A ground-state bootstrap for a spin-½ chain with XIZ, XXZ and ZZ terms

Each site n ∈ ℤ has a spin ½, with Pauli matrices Xₙ, Yₙ, Zₙ, and

H = Σₙ [−XₙZₙ₊₂ + 2 XₙXₙ₊₁Zₙ₊₂ + 0.25 ZₙZₙ₊₁].

Without a trial state, bound ⟨ZₙZₙ₊₁⟩ and the energy per site, e, in every translation-invariant ground state.

Bounds are rounded outwards (lower ones down, upper ones up). Widths and percentages come from the printed bounds.

A ground state is stationary and no local operator A can lower its energy, so ⟨[H, A]⟩ = 0 and ⟨A†[H, A]⟩ ≥ 0. Here

[H, Xₙ] = 2i(0.25Zₙ₋₁Yₙ + 0.25YₙZₙ₊₁ − Xₙ₋₂Yₙ + 2Xₙ₋₂Xₙ₋₁Yₙ),
[H, Yₙ] = 2i(−0.25Zₙ₋₁Xₙ − 0.25XₙZₙ₊₁ + Xₙ₋₂Xₙ − ZₙZₙ₊₂ − 2Xₙ₋₂Xₙ₋₁Xₙ + 2Xₙ₋₁ZₙZₙ₊₁ + 2ZₙXₙ₊₁Zₙ₊₂),
[H, Zₙ] = 2i(YₙZₙ₊₂ − 2Xₙ₋₁YₙZₙ₊₁ − 2YₙXₙ₊₁Zₙ₊₂).

A semidefinite program over locally translation-invariant density matrices on four spins gives only ⟨ZₙZₙ₊₁⟩ ≥ −1. Each line adds one equation, or the real part of one inequality, rescaled and with its strings translated to the origin. It was picked for its gain and brevity, from up to 12 violated ones tried at that step. Its value at the previous optimum and the program's new bound follow.
- A = Y₁: ⟨X₁Z₂ + Z₁X₂ − 4X₁X₃ + 4Z₁Z₃ + 8X₁X₂X₃ − 8X₁Z₂Z₃ − 8Z₁X₂Z₃⟩ = 0 (was 4.00), and now ⟨ZₙZₙ₊₁⟩ ≥ −0.930.
- A = X₁ + 2Z₁ − iZ₁Y₂: ⟨X₁X₂ + 2Z₁Z₂ − 16X₁Z₃ + 8Z₁Z₃ − 16X₁X₂X₃ + 40X₁X₂Z₃ − 16Z₁X₂Z₃⟩ ≤ 0 (was 10.25), and now ⟨ZₙZₙ₊₁⟩ ≥ −0.908.
- A = X₁Y₂: ⟨8Z₁Z₂ − 8X₁X₃ + 4X₁X₂X₃ − X₁X₂Z₃ + Z₁Y₂Y₃ − 4X₁Z₂Z₄ − 4X₁Y₃Y₄ + 8X₁X₂Y₃Y₄ + 8X₁Z₂X₃Z₄⟩ = 0 (was −8.74), and now ⟨ZₙZₙ₊₁⟩ ≥ −0.881.
- A = X₁ − Z₁X₂: ⟨4Z₁Z₂ − 12X₁Z₃ + 8Z₁Z₃ + 16X₁X₂Z₃ − 4X₁Y₂Y₃ + Y₁Y₂Z₃ + Z₁X₂X₃ − 4Z₁X₂Z₃ − 4X₁X₃X₄ + 8X₁X₂X₃X₄⟩ ≤ 0 (was 6.87), and now ⟨ZₙZₙ₊₁⟩ ≥ −0.828.

Starting afresh from ⟨ZₙZₙ₊₁⟩ ≤ 1:
- A = Y₁X₂ + Z₁Y₂: ⟨4X₁X₂ + 6Z₁Z₂ − 13X₁Z₃ + 12X₁X₂Z₃⟩ ≤ 0 (was 6.00), and now ⟨ZₙZₙ₊₁⟩ ≤ 0.931.
- A = Y₁X₂: ⟨8Z₁Z₃ − 4X₁Y₂Y₃ + Y₁Y₂Z₃ − Z₁X₂X₃ − 4Z₁X₂Z₃ + 4X₁X₃X₄ − 8X₁X₂X₃X₄⟩ = 0 (was 14.83), and now ⟨ZₙZₙ₊₁⟩ ≤ 0.862.
- A = X₁ − Z₁X₂: ⟨4Z₁Z₂ − 12X₁Z₃ + 8Z₁Z₃ + 16X₁X₂Z₃ − 4X₁Y₂Y₃ + Y₁Y₂Z₃ + Z₁X₂X₃ − 4Z₁X₂Z₃ − 4X₁X₃X₄ + 8X₁X₂X₃X₄⟩ ≤ 0 (was 9.99), and now ⟨ZₙZₙ₊₁⟩ ≤ 0.741.
- A = X₁Y₂: ⟨8Z₁Z₂ − 8X₁X₃ + 4X₁X₂X₃ − X₁X₂Z₃ + Z₁Y₂Y₃ − 4X₁Z₂Z₄ − 4X₁Y₃Y₄ + 8X₁X₂Y₃Y₄ + 8X₁Z₂X₃Z₄⟩ = 0 (was 3.09), and now ⟨ZₙZₙ₊₁⟩ ≤ 0.721.

Starting afresh from e ≤ 1.981:
- A = Y₁ − Y₁X₂: ⟨2Z₁Z₂ − 18X₁Z₃ + 24X₁X₂Z₃ − Z₁Z₂X₃ + 4X₁Z₃X₄ − 8X₁X₂Z₃X₄⟩ ≤ 0 (was 33.92), and now e ≤ 0.679.
- A = Y₁ + Y₁X₂: ⟨2Z₁Z₂ − 2X₁Z₃ + 16X₁X₂Z₃ + Z₁Z₂X₃ − 4X₁Z₃X₄ + 8X₁X₂Z₃X₄⟩ ≤ 0 (was 13.40), and now e ≤ 0.050.
- A = X₁Z₂ − 2Y₁Y₂ + 2Z₁X₂: ⟨14X₁X₂ + 25Z₁Z₂ − 56X₁Z₃ − 2Z₁X₃ + 8X₁X₄ + 8Z₁Z₄ + 60X₁X₂Z₃ − 16Z₁Z₂Z₃ − 16X₁X₂X₄ − 16Z₁X₃Z₄⟩ ≤ 0 (was 31.92), and now e ≤ 0.044.

The state may be averaged over complex conjugation and over the Pauli strings that commute with H, which settles many equations. With the remaining ones that fit the window (for single strings A within it), and the inequalities of all A on k adjacent spins, the bounds are as follows. Widths are those of e, relative to the estimate |e| ≈ 1.46309 from the trial state below.

spins | k | equations | ⟨ZₙZₙ₊₁⟩ | e | width / |e| | time
3 | 1 | 1 | −0.973 to 0.943 | −2.203 to 0.131 | 160% | 0.08 s
4 | 2 | 6 | −0.750 to 0.590 | −1.845 to −0.196 | 113% | 0.1 s
5 | 3 | 28 | −0.609 to 0.384 | −1.5263 to −1.000 | 36% | 2 s
6 | 3 | 120 | −0.550 to 0.326 | −1.523 to −1.012 | 35% | 23 s

A matrix-product state of bond dimension 32 has ⟨ZₙZₙ₊₁⟩ = 0.1707 and proves e ≤ −1.46309. On five spins:

conditions | ⟨ZₙZₙ₊₁⟩
equations only | −0.716 to 0.758
equations, k = 1 | −0.716 to 0.698
equations, k = 2 | −0.688 to 0.537
equations, k = 3 | −0.609 to 0.384
e ≤ −1.46309 only | −0.305 to 0.362
equations, k = 3, e ≤ −1.46309 | −0.246 to 0.285

The interval from commutators, of width 0.993, is 1.5 times wider than the one from the trial energy, of width 0.667. On five spins positivity alone gives e ≥ −1.5435, and commutators raise that to −1.5263, closing about 21% of its gap to −1.46309. Without a trial state, the best bounds are −0.550 ≤ ⟨ZₙZₙ₊₁⟩ ≤ 0.326 and −1.523 ≤ e ≤ −1.012. They come from the first table's row for six spins. The programs' certificates are not printed.